A rotor, row by row in Fourier space

(a) A particle on a ring has H = p² + V on 2π-periodic functions, with p = −i d/dθ and V = −2 cos θ − 4 cos 3θ. Enclose its lowest energy E₀.
(b) As in (a), with V = −4 cos θ − 4 cos 3θ.

Bounds are rounded outwards (lower ones down, upper ones up). Gaps and percentages come from the rounded numbers as printed.

(a) On e^(inθ), H has the diagonal dₙ = n², with −1 at distance 1 and −2 at distance 3. For weights wₙ > 0, 2|ab| ≤ ta² + b²/t with t = wₘ/wₙ on each link shows that H ≥ E if (dₙ − E)wₙ ≥ Σ|Hₙₘ|wₘ, summed over m ≠ n, in every row. Start from w = 1 and raise the weights to the least integers that work.

For E = −3 the weights are 2, 3, 5, 6, 5, 3, 2 at n = −3, …, 3, and by symmetry half the rows suffice:
  n = 0: 3·6 = 18 ≥ (5 + 5) + 2(2 + 2) = 18
  n = 1: 4·5 = 20 ≥ (6 + 3) + 2(3 + 1) = 17
  n = 2: 7·3 = 21 ≥ (5 + 2) + 2(5 + 1) = 19
  n = 3: 12·2 = 24 ≥ (3 + 1) + 2(6 + 1) = 18
Further out w = 1, the left side is at least 19 and the right at most 15. So E₀ ≥ −3.

For E = −12/5 the weights are 3, 6, 10, 18, 25, 18, 10, 6, 3 at n = −4, …, 4, and by symmetry half the rows suffice:
  n = 0: (12/5)·25 = 60 ≥ (18 + 18) + 2(6 + 6) = 60
  n = 1: (17/5)·18 = 306/5 ≥ (25 + 10) + 2(10 + 3) = 61
  n = 2: (32/5)·10 = 64 ≥ (18 + 6) + 2(18 + 1) = 62
  n = 3: (57/5)·6 = 342/5 ≥ (10 + 3) + 2(25 + 1) = 65
  n = 4: (92/5)·3 = 276/5 ≥ (6 + 1) + 2(18 + 1) = 45
Further out w = 1, the left side is at least 137/5 and the right at most 26. So E₀ ≥ −12/5 = −2.4.

The amplitudes 1, 3, 5, 9, 13, 9, 5, 3, 1 from n = −4 give E₀ ≤ [16 + 81 + 100 + 81 + 81 + 100 + 81 + 16 − 2(3 + 15 + 45 + 117 + 117 + 45 + 15 + 3) − 4(9 + 39 + 45 + 45 + 39 + 9)]/(1 + 9 + 25 + 81 + 169 + 81 + 25 + 9 + 1) = −908/401 < −2.264.

So −2.400 ≤ E₀ ≤ −2.264, a gap of 3.7% of the zero-point energy (3.70). Numerically (uncertified) E₀ ≈ −2.2967. On the same scale the lower bounds −3.000 and −2.400 miss it by 19% and 2.8%, and the upper by 0.88%.

(b) On e^(inθ), H has the diagonal dₙ = n², with −2 at distance 1 and −2 at distance 3.

For E = −5 the weights are 2, 2, 3, 4, 3, 2, 2 at n = −3, …, 3, and by symmetry half the rows suffice:
  n = 0: 5·4 = 20 ≥ 2(3 + 3) + 2(2 + 2) = 20
  n = 1: 6·3 = 18 ≥ 2(4 + 2) + 2(2 + 1) = 18
  n = 2: 9·2 = 18 ≥ 2(3 + 2) + 2(3 + 1) = 18
  n = 3: 14·2 = 28 ≥ 2(2 + 1) + 2(4 + 1) = 16
Further out w = 1, the left side is at least 21 and the right at most 14. So E₀ ≥ −5.

For E = −17/4 the weights are 2, 4, 8, 16, 26, 32, 26, 16, 8, 4, 2 at n = −5, …, 5, and by symmetry half the rows suffice:
  n = 0: (17/4)·32 = 136 ≥ 2(26 + 26) + 2(8 + 8) = 136
  n = 1: (21/4)·26 = 273/2 ≥ 2(32 + 16) + 2(16 + 4) = 136
  n = 2: (33/4)·16 = 132 ≥ 2(26 + 8) + 2(26 + 2) = 124
  n = 3: (53/4)·8 = 106 ≥ 2(16 + 4) + 2(32 + 1) = 106
  n = 4: (81/4)·4 = 81 ≥ 2(8 + 2) + 2(26 + 1) = 74
  n = 5: (117/4)·2 = 117/2 ≥ 2(4 + 1) + 2(16 + 1) = 44
Further out w = 1, the left side is at least 161/4 and the right at most 24. So E₀ ≥ −17/4 = −4.25.

The amplitudes 1, 2, 4, 7, 12, 15, 12, 7, 4, 2, 1 from n = −5 give E₀ ≤ [25 + 64 + 144 + 196 + 144 + 144 + 196 + 144 + 64 + 25 − 4(2 + 8 + 28 + 84 + 180 + 180 + 84 + 28 + 8 + 2) − 4(7 + 24 + 60 + 84 + 84 + 60 + 24 + 7)]/(1 + 4 + 16 + 49 + 144 + 225 + 144 + 49 + 16 + 4 + 1) = −2670/653 < −4.088.

So −4.250 ≤ E₀ ≤ −4.088, a gap of 4.2% of the zero-point energy (3.88). Numerically (uncertified) E₀ ≈ −4.1223. On the same scale the lower bounds −5.000 and −4.250 miss it by 23% and 3.3%, and the upper by 0.88%.